Spectral gap of a quantum graph with ten vertices and 18 wires

The wires are BD, BJ, CE, CF, DE, GH of length 1; AC, AH, AJ, BC, FJ, IJ of length 2; AB, BI, DH, EF, FG, GI of length 3. The Hamiltonian is −d²/dx², with ψ continuous and outgoing slopes that add up to zero at each vertex, so λ₁ = 0. Bound the gap λ₂. Then enclose the next levels.

Bounds are rounded outwards (lower ones down, upper ones up). Percentages and ratios come from the printed bounds.

No single cut disconnects the graph, so rearrangement compares it with a ring of the same length 36: λ₂ ≥ π²/324 ≥ 0.0304.

From above, take ψ linear on each wire, with A = −2, B = −2, C = −7, D = −4, E = −8, F = −6, G = 9, H = 5, I = 12, J = 0.

wire | ℓ | ∫ψ′² | ∫ψ | ∫ψ²
AB | 3 | 0 | −6 | 12
AC | 2 | 25/2 | −9 | 134/3
AH | 2 | 49/2 | 3 | 38/3
AJ | 2 | 2 | −2 | 8/3
BC | 2 | 25/2 | −9 | 134/3
BD | 1 | 4 | −3 | 28/3
BI | 3 | 196/3 | 15 | 124
BJ | 1 | 4 | −1 | 4/3
CE | 1 | 1 | −15/2 | 169/3
CF | 1 | 1 | −13/2 | 127/3
DE | 1 | 16 | −6 | 112/3
DH | 3 | 27 | 3/2 | 21
EF | 3 | 4/3 | −21 | 148
FG | 3 | 75 | 9/2 | 63
FJ | 2 | 18 | −6 | 24
GH | 1 | 16 | 7 | 151/3
GI | 3 | 3 | 63/2 | 333
IJ | 2 | 72 | 12 | 96
all | 36 | 2131/6 | −5/2 | 3368/3

With its mean removed, λ₂ ≤ (2131/6)/(3368/3 − (−5/2)²/36) = 51144/161639 ≤ 0.3165.

On all such functions, ∫ψ′² − 0.3∫ψ² has the diagonal (0.9333, 2.167, 2.4, 1.833, 1.833, 1.267, 0.9667, 1.233, 0.3667, 1.8) and the off-diagonals −1.05 for ℓ = 1, −0.6 for ℓ = 2 and −0.4833 for ℓ = 3. Of its pivots 0.933, 1.92, 1.58, 1.10, −0.597, 4.74, 0.917, 0.600, 0.116, 1.32, one is negative, so these functions' gap exceeds 0.3. The rest of a general ψ vanishes at the vertices, adds its energy without a cross term, and costs at least π²/9. By Cauchy–Schwarz, 1/λ₂ ≤ 1/0.3 + 9/π², so λ₂ ≥ 0.2355. Dividing the wires into equal elements, the same two arguments give:

length | nodes | lower | upper | width/upper | time
1 | 28 | 0.2697 | 0.2774 | 2.8% | 3 ms
1/2 | 64 | 0.2708 | 0.2727 | 0.70% | 5 ms
1/4 | 136 | 0.27106 | 0.27154 | 0.18% | 10 ms
1/8 | 280 | 0.27113 | 0.27125 | 0.044% | 60 ms

On a wire of length ℓ, a solution of energy k² is fixed by its end values, which allows an exact count. The number of levels below k² is Σ⌊kℓ/π⌋ plus the number of negative Gaussian pivots of the vertex matrix with diagonal Σ cot kℓ and off-diagonals −1/sin kℓ.

Here every kℓ is below π, so only the pivots count.

k | pivots, A to J | count
0.52072 | 1.76, 3.52, 2.96, 1.99, −1.57, 7.75, 1.63, 1.11, 0.0035, 0.042 | 1
0.52073 | 1.76, 3.52, 2.96, 1.99, −1.58, 7.75, 1.63, 1.11, 0.0033, −0.105 | 2

The count alone gives 0.271149 ≤ λ₂ ≤ 0.271160, and its lower bound is 8.9 times the first one.

The same count encloses the next levels, here beside Friedlander's lower bound (nπ/72)² and the levels ((n − 1)π/36)² of an interval, which are no bound in general.

n | Friedlander | interval | lower | upper
3 | 0.0171 | 0.0305 | 0.3232 | 0.3233
4 | 0.0304 | 0.0685 | 0.3843 | 0.3844
5 | 0.0475 | 0.122 | 0.5192 | 0.5193
6 | 0.0685 | 0.190 | 0.8308 | 0.8309
7 | 0.0932 | 0.274 | 0.8388 | 0.8389
8 | 0.121 | 0.373 | 1.096 | 1.097
9 | 0.154 | 0.487 | 1.096 | 1.097
10 | 0.190 | 0.617 | 1.407 | 1.408
11 | 0.230 | 0.762 | 1.477 | 1.479
12 | 0.274 | 0.921 | 1.743 | 1.744